H at 1.5 bohr from a hard wall, in a magnetic field of 1.5: bounding the electron's mean position along the axis from both sides by a moment bootstrap

An electron moves at distance r from a nucleus of charge 1 fixed at the origin. A magnetic field of strength 1.5 is parallel to z. In the symmetric gauge, and with spin left out, it adds 1.5²/8 times the squared distance from the axis. A hard wall confines it to z ≥ −1.5. E is the lowest level with angular momentum 0 about the z axis. In atomic units
  H = −∇²/2 + V, with V = 9(r² − z²)/32 − 1/r.
Take it as known from a trial state that E ≤ −0.1062. The trial state's other means are not bounds, however. The task is to bound the electron's mean position along the axis in the exact state, without a basis set.

The configurations are |z| ≤ r with z ≥ −1.5. The lowest state is unique and has no nodes, so it is a function of r and z. With Δ = ∇²,
  |∇r|² = 1, |∇z|² = 1, ∇r·∇z = z/r, Δr = 2/r, Δz = 0.
The quantity to bound is the mean of O = z. In the trial state, which comes from a large variational calculation, this mean is about 0.27 (computed).

Let ψ be the lowest state, ⟨X⟩ the mean of X with weight |ψ|², and g = ∇ ln ψ. For any function f, ⟨f(H − E)⟩ = 0, which after integrating by parts reads
  ⟨f|g|²/2 + f(V − E) − Δf/4⟩ = 0.
For any vector field Y, integrating by parts gives
  ⟨Y·g + div Y/2⟩ = 0,
where div(h∇v) = ∇h·∇v + hΔv. Here Y and ∇f must stay bounded near the charges, have no jumps, and grow at most like a power, so that no boundary term is left. The bootstrap keeps a few of these identities, forgets that they come from a wave function, and allows any probability distribution of the configuration and of g that satisfies them. The bound is the most extreme mean of any allowed distribution. An identity that this distribution already satisfies can't improve it alone. One that it violates may not either, if other distributions tie with it. To prove a bound, add the identities with multipliers, so that f and Y become sums. Completing the square in g gives
  ⟨f(V − E) − Δf/4 + div Y/2 − |Y|²/(2f)⟩ ≤ 0, provided that f ≥ 0.
As f ≥ 0, this stays true with E raised to −0.1062. Call the function in these brackets U. Then if O + U ≥ C everywhere, ⟨O⟩ ≥ C, and if O − U ≤ C everywhere, ⟨O⟩ ≤ C. “Proved” means that this was verified rigorously for all configurations by Bernstein subdivision. Proved bounds are rounded outwards. Limits are for ε → 0⁺, and a vanishing probability can still add to a mean that is large there. The distributions are rounded, so they meet even the kept identities only to within about 3% of their terms.

Each round scans a list of 26 simple identities for single additions, taking each f with its matching Y. It also looks for groups, by adding all the identities up to some degree and, if they gain, dropping the least useful in turn. It sets aside additions that gain too little, are numerically doubtful, or would bring more than 6 new identities or 14 in all. Of the rest it keeps the one with the largest estimate of ln(old gap/new gap)/(n + 1), even if another has a better bound. Here n is the number of identities added, and the gap is to the trial state's mean of O. Any other additions shown are picked afterwards, and only if their bounds are worse and don't nearly tie. The tests on the distributions also come afterwards, and play no part in the choice.

First the lower bound. Start with (1) and (2):
  (1) f = 1: ⟨|g|²⟩/2 + 9⟨r² − z²⟩/32 − ⟨1/r⟩ − E = 0.
  (2) Y = ∇r: ⟨∇r·g⟩ + ⟨1/r⟩ = 0.
These alone give nothing beyond the range of O itself (computed).

Round 1. Some of the candidate identities:
  (3) Y = z∇r: ⟨z∇r·g⟩ + 3⟨z/r⟩/2 = 0.
  (4) Y = z∇z: ⟨z∇z·g⟩ + 1/2 = 0.
  (5) f = r: ⟨r|g|²⟩/2 − ⟨1/r⟩/2 − 1 + 9⟨r(r² − z²)⟩/32 − E⟨r⟩ = 0.
  (6) Y = r∇r: ⟨r∇r·g⟩ + 3/2 = 0.
  (7) Y = r∇z: ⟨r∇z·g⟩ + ⟨z/r⟩/2 = 0.
  (8) Y = ∇z: ⟨∇z·g⟩ = 0.
  (9) f = z²: ⟨z²|g|²⟩/2 − 1/2 − ⟨z²/r⟩ + 9⟨z²(r² − z²)⟩/32 − E⟨z²⟩ = 0.
  (10) Y = z²∇r: ⟨z²∇r·g⟩ + 2⟨z²/r⟩ = 0.
Adding identities to those kept so far would give (computed):
  (3), (4), (5), (6) and (7): ⟨O⟩ ≥ −0.84
  (5) and (6): no gain (meaning under about 1% of what is left to gain)
  (8): ⟨O⟩ ≥ −1.26
  (9) and (10): no gain
Keep (3), (4), (5), (6) and (7). Leaving one of them out would give, for example (computed):
  (3), (4), (5) and (6) alone: ⟨O⟩ ≥ −1.18
  (3), (4), (5) and (7) alone: ⟨O⟩ ≥ −1.09
With f = 2.8 + 0.3r and Y = (3 + r − 0.9z)∇r + (1.4r − 0.8z)∇z, ⟨O⟩ ≥ −0.88 is proved.
The allowed distribution with the smallest ⟨O⟩ is about this one (computed), which no wave function has:
  probability 0.595 at r = 1.77, z = −1.5 (at the wall, at 148° to +z), with g = −1.84∇r − 1.1∇z
  probability 0.25 at r = 0.93, z = 0 (at 90° to +z), with g = −1.28∇r − 0.423∇z
  probability 0.13 at r = 0.9, z = 0.04 (at 87° to +z), with g = −1.26∇r − 0.4∇z
  probability 0.025 at r = 0.08, z = 0.08 (along +z), with g = −1.07∇r − 0.017∇z
  probability 0.041ε at r = 1/ε, z = 1/ε (far away, along +z), with g = −0.33∇r − 2∇z

Round 2. Some of the candidate identities, tested on this distribution with E = −0.1062:
  (11) f = z: ⟨z|g|²⟩/2 + 9⟨z(r² − z²)⟩/32 − ⟨z/r⟩ − E⟨z⟩ = 0.
    Here the left side is −0.403 − 0.220 + 0.473 − 0.090 ≈ −0.240.
  (9) as above.
    Here the left side tends to +∞.
  (12) Y = z²∇z: ⟨z²∇z·g⟩ + ⟨z⟩ = 0.
    Here the left side tends to −∞.
  (13) Y = r²∇r: ⟨r²∇r·g⟩ + 2⟨r⟩ = 0.
    Here the left side tends to −∞.
  (14) Y = rz∇r: ⟨rz∇r·g⟩ + 2⟨z⟩ = 0.
    Here the left side tends to −∞.
  (10) as above.
    Here the left side tends to −∞.
  (15) f = r²: ⟨r²|g|²⟩/2 − 3/2 − ⟨r⟩ + 9⟨r²(r² − z²)⟩/32 − E⟨r²⟩ = 0.
    Here the left side tends to +∞.
  (8) as above.
    Here the left side is 0.0811.
Adding identities to those kept so far would give (computed):
  (11): ⟨O⟩ ≥ −0.77
  (9) and (10): ⟨O⟩ ≥ −0.79
  (9), (11), (12), (13) and (14): ⟨O⟩ ≥ −0.34
  (13) and (15): no gain
  (8): ⟨O⟩ ≥ −0.80
Keep (9), (11), (12), (13) and (14). Leaving one of them out would give, for example (computed):
  (9), (11), (12) and (13) alone: ⟨O⟩ ≥ −0.58
  (9), (11), (12) and (14) alone: ⟨O⟩ ≥ −0.59
With f = 0.84 + 0.47r − 1.2z + 0.2z² and Y = (1.1 + 0.6r − 0.8z + 0.35r² − 0.8rz)∇r + (0.4r − 0.46z + 0.4z²)∇z, ⟨O⟩ ≥ −0.37 is proved.
One more round was tried, but did not end in a better proved bound.

Now the upper bound. Start with (1) and (2).
No bound is found with these alone, so the search first adds (5).
With f = 0.02 + 9.5r and Y = 10∇r, ⟨O⟩ ≤ 9.6 is proved.

Round 1. Adding identities to those kept so far would give (computed):
  (4), (6) and (11): ⟨O⟩ ≤ 4.3
  (3): ⟨O⟩ ≤ 9.3
  (8): no gain
  (3) and (11): ⟨O⟩ ≤ 8.7
Keep (4), (6) and (11). Leaving one of them out would give, for example (computed):
  (4) and (11) alone: ⟨O⟩ ≤ 9.0
  (6) and (11) alone: ⟨O⟩ ≤ 8.7
With f = 1.8 + 5.3r + 4.6z and Y = (5 + 6r)∇r − 5z∇z, ⟨O⟩ ≤ 4.5 is proved.

Round 2. Some of the candidate identities:
  (16) f = z³: ⟨z³|g|²⟩/2 − 3⟨z⟩/2 − ⟨z³/r⟩ + 9⟨z³(r² − z²)⟩/32 − E⟨z³⟩ = 0.
  (17) Y = z³∇r: ⟨z³∇r·g⟩ + 5⟨z³/r⟩/2 = 0.
  (18) f = rz: ⟨rz|g|²⟩/2 − ⟨z/r⟩ − ⟨z⟩ + 9⟨rz(r² − z²)⟩/32 − E⟨rz⟩ = 0.
Adding identities to those kept so far would give (computed):
  (16) and (17): ⟨O⟩ ≤ 2.2
  (8): no gain
  (14) and (18): ⟨O⟩ ≤ 2.8
  (3): ⟨O⟩ ≤ 4.3
Keep (16) and (17). Leaving one of them out would give, for example (computed):
  (16) alone: ⟨O⟩ ≤ 3.3
With f = 5 − 0.1z + 0.196z³ and Y = (5 + 2r + 0.09z³)∇r − 4.1z∇z, ⟨O⟩ ≤ 2.22 is proved.

Round 3. Some of the candidate identities:
  (19) Y = rz²∇z: ⟨rz²∇z·g⟩ + ⟨rz⟩ + ⟨z³/r⟩/2 = 0.
Adding identities to those kept so far would give (computed):
  (8): ⟨O⟩ ≤ 2.10
  (14): ⟨O⟩ ≤ 2.07
  (3): ⟨O⟩ ≤ 2.15
  (19): ⟨O⟩ ≤ 0.97
Keep (19). With f = 0.15 + 0.9r + 0.7z + 0.014z³ and Y = (0.6 + 1.6r + 0.226z³)∇r + (−z − 0.22rz²)∇z, ⟨O⟩ ≤ 1 is proved.

Round 4. Adding identities to those kept so far would give (computed):
  (14): ⟨O⟩ ≤ 0.65
  (7): ⟨O⟩ ≤ 0.90
  (8): ⟨O⟩ ≤ 0.71
  (10): ⟨O⟩ ≤ 0.90
Keep (14). With f = 1.952 + 0.24r + 1.3z + 0.1z³ and Y = (2.19 + r + rz + 0.4z³)∇r + (−0.9z − 0.44rz²)∇z, ⟨O⟩ ≤ 0.67 is proved.

Together, −0.37 ≤ ⟨O⟩ ≤ 0.67.